NH⁷⁺ at a bond length of 0.3, 3dσ state: a lower bound for an excited state, by cutting at its nodes

An electron moves around two fixed nuclei on the z axis: A, of charge 7, at z = −0.15, and B, of charge 1, at z = 0.15. Its distances are a from A and b from B. In atomic units, without the constant Coulomb energy between A and B,
  H = −∇²/2 + V, with V = −7/a − 1/b.
Use the prolate spheroidal coordinates λ = 10(a + b)/3 and μ = 10(a − b)/3, and let p = λ² − μ², so that λ ≥ 1, −1 ≤ μ ≤ 1 and V = 40μ/p − 160λ/(3p). The eigenfunctions with angular momentum 0 about the axis can be taken to be a function of λ times a function of μ. E is the energy of the one with no nodes in λ and two nodes in μ, named here by its united-atom limit. Numerically, E ≈ −3.58647 (computed). The task is to prove E ≥ −3.59 without a basis set.

On functions of λ and μ, 0.045p(H + 3.59) acts as the sum of
  L = −(λ² − 1)∂²/∂λ² − 2λ∂/∂λ + 0.16155λ² − 2.4λ and
  M = −(1 − μ²)∂²/∂μ² + 2μ∂/∂μ + 1.8μ − 0.16155μ².
Let F be L's eigenvalue with no nodes, and G be M's with two nodes. If −3.59 is replaced by a higher energy, F + G falls, because p > 0, and it vanishes at E. So the claim is that F + G ≥ 0. Numerically F ≈ −5.98574 and G ≈ 5.99284, so the two lower bounds can afford to lose 0.00710 between them.

To bound an eigenvalue with n nodes, cut the range at any n points. Vanishing there is n conditions, so by the min–max principle the eigenvalue is at least the lowest of the pieces' own lowest eigenvalues, for functions that vanish at the cuts. Nothing is lost if the cuts are at the true nodes. By Barta's inequality, a piece's lowest eigenvalue is at least the infimum of w = Lφ/φ, or Mφ/φ, for any smooth φ that is positive inside it. Take φ to be exp(−S) times a factor that vanishes at the cuts, with separate coefficients in S on each piece. Each round works on one variable, and first tries moving its cuts, if any are free to move. If there are none, or that wins back too little of the loss, it adds a term instead. The terms to try are drawn at random from a short list, with some constants sized from the computed mean of λ. They are judged by the total over the pieces, since moving the cuts can share out a gain. Optimized values are only computed. The losses come from the printed numbers, as does the final percentage, which is rounded up.

λ needs no cut.
On λ ≥ 1, with φ = exp(−αλ),
  w = −α²(λ² − 1) + (2α − 2.4)λ + 0.16155λ².
The best choice is α ≈ 0.137, for which inf w ≈ −7.90.

First cut μ at the nodes of the united atom's spherical harmonic, μ = −0.58 and 0.58. With only μ in S, some piece has no bound (computed), so include μ² too.
On −1 ≤ μ ≤ −0.58, with φ = (−0.58 − μ) exp(−αμ − βμ²),
  w = 2β(1 − μ²) + (1.8 − 2α)μ − (4β + 0.16155)μ² − 2α(1 − μ²)/(−0.58 − μ) − 2μ/(−0.58 − μ) − 4βμ(1 − μ²)/(−0.58 − μ) − (1 − μ²)(α + 2βμ)².
The best choice is α ≈ 0.998 and β ≈ 0.130, for which inf w ≈ 4.28.
On −0.58 ≤ μ ≤ 0.58, with φ = (0.58 + μ)(0.58 − μ) exp(−αμ − βμ²),
  w = 2β(1 − μ²) + (1.8 − 2α)μ − (4β + 0.16155)μ² − (6μ² − 2)/((0.58 + μ)(0.58 − μ)) − 4αμ(1 − μ²)/((0.58 + μ)(0.58 − μ)) − 8βμ²(1 − μ²)/((0.58 + μ)(0.58 − μ)) − (1 − μ²)(α + 2βμ)².
The best choice is α ≈ 0.087 and β ≈ −0.086, for which inf w ≈ 5.73.
On 0.58 ≤ μ ≤ 1, with φ = (μ − 0.58) exp(−αμ − βμ²),
  w = 2β(1 − μ²) + (1.8 − 2α)μ − (4β + 0.16155)μ² + 2α(1 − μ²)/(μ − 0.58) + 2μ/(μ − 0.58) + 4βμ(1 − μ²)/(μ − 0.58) − (1 − μ²)(α + 2βμ)².
The best choice is α ≈ −1.14 and β ≈ 0.291, for which inf w ≈ 7.52.

Round 1. The bounds lose 1.9 on F and 1.7 on G, so work on F. The best S is about 0.14λ, for which w is −2.5, −4.8, −7.6, −2.2 and 59.1 at λ = 1.3, 2.8, 6, 13.8 and 29.2. Try another term in S:
  term | inf w
  λ³ | not tried, as it would send w to −∞ for large λ
  ln(λ) | −5.9935
  λ² | not tried, as it would send w to −∞ for large λ
Keep ln(λ), so that S = αλ + β ln(λ).

Round 2. The bounds lose 0.0078 on F and 1.7 on G, so work on G. The lowest piece is −1 ≤ μ ≤ −0.58. A piece's level rises as it shrinks, so adjust the cuts numerically, towards equal bounds. Rounded, the new cuts are at μ = −0.66494 and 0.46458, and inf w on the pieces is 5.9837, 5.9839 and 5.9838.

Round 3. The bounds lose 0.0078 on F and 0.0091 on G, so work on G. An attempt to move the cuts gains little. The piece whose bound is furthest below its own computed level is 0.46458 ≤ μ ≤ 1, where the best S is about −0.70296μ + 0.199μ², for which w is 9.6312, 6.1318, 5.9856, 5.9924 and 5.9923 at μ = 0.49, 0.61, 0.73, 0.85 and 0.96. Try another term in S:
  term | inf w on each piece
  μ⁶ | 5.9908, 5.9842, 5.9962
  ln(1 + μ²) | 5.9920, 5.9839, 6.0000
  1/(2 + μ) | 5.9908, 5.9843, 5.9998
Keep ln(1 + μ²), which has the highest total, so that S = αμ + βμ² + γ ln(1 + μ²).

Round 4. The bounds lose 0.0078 on F and 0.0089 on G, so work on G. The lowest piece is −0.66494 ≤ μ ≤ 0.46458. A piece's level rises as it shrinks, so adjust the cuts numerically, towards equal bounds. Rounded, the new cuts are at μ = −0.66496 and 0.46387, and inf w on the pieces is 5.99247, 5.99256 and 5.99249.

Round 5. The bounds lose 0.0078 on F and 0.00037 on G, so work on F. The best S is about 0.399034λ − 1.938 ln(λ), for which w is −5.7166, −5.9917, −5.9900, −5.9578 and −5.2198 at λ = 1.3, 2.8, 6, 13.8 and 29.2. Try another term in S:
  term | inf w
  λ² | not tried, as it would send w to −∞ for large λ
  ln(10 + λ) | −5.9918
  λ³ | not tried, as it would send w to −∞ for large λ
Keep ln(10 + λ), so that S = αλ + β ln(λ) + γ ln(10 + λ).

Round 6. The bounds lose 0.0061 on F and 0.00037 on G, so work on F. The best S is about 0.401923λ − 1.9253 ln(λ) − 0.077 ln(10 + λ), for which w is −5.6974, −5.9860, −5.9905, −5.9851 and −5.8824 at λ = 1.3, 2.8, 6, 13.8 and 29.2. Try another term in S:
  term | inf w
  λ² | not tried, as it would send w to −∞ for large λ
  1/(10 + λ) | −5.9918
  λ³ | not tried, as it would send w to −∞ for large λ
  1/(1 + λ) | −5.9917
Keep 1/(1 + λ), so that S = αλ + β ln(λ) + γ ln(10 + λ) + δ/(1 + λ).

Round 7. The bounds lose 0.0060 on F and 0.00037 on G, so work on F. The best S is about 0.401932λ − 1.9177 ln(λ) − 0.088 ln(10 + λ) + 0.03/(1 + λ), for which w is −5.7003, −5.9868, −5.9904, −5.9827 and −5.8594 at λ = 1.3, 2.8, 6, 13.8 and 29.2. Try another term in S:
  term | inf w
  1/λ | −5.98679
  ln(1 + λ) | −5.98707
  1/(10 + λ) | −5.99073
Keep 1/λ, so that S = αλ + β ln(λ) + γ ln(10 + λ) + δ/(1 + λ) + η/λ.

The bounds are now about −5.98679 and 5.99247, whose sum is safely positive. So it is enough to prove F ≥ −5.99 and G ≥ 5.99. On each piece, try subsets of the terms, and keep the fewest that leave room for rounding. Round their coefficients one at a time, optimizing the rest again. With these rounded coefficients, each piece's inequality is one for a polynomial on an interval, and is proved by Bernstein subdivision:
  λ ≥ 1: φ = exp(−S) with S = 0.4019λ − 1.99 ln(λ) − 0.55/(1 + λ) + 0.2/λ gives w ≥ −5.99
  −1 ≤ μ ≤ −0.66496: φ = (−0.66496 − μ) exp(−S) with S = 2.048μ + 0.228μ² + 0.6 ln(1 + μ²) gives w ≥ 5.99
  −0.66496 ≤ μ ≤ 0.46387: φ = (0.66496 + μ)(0.46387 − μ) exp(−S) with S = 0.2996μ − 0.0052μ² gives w ≥ 5.99
  0.46387 ≤ μ ≤ 1: φ = (μ − 0.46387) exp(−S) with S = −1.043μ + 0.176μ² + 0.38 ln(1 + μ²) gives w ≥ 5.99
Hence F + G ≥ 0, and E ≥ −3.59, which is within 0.099% of the computed E.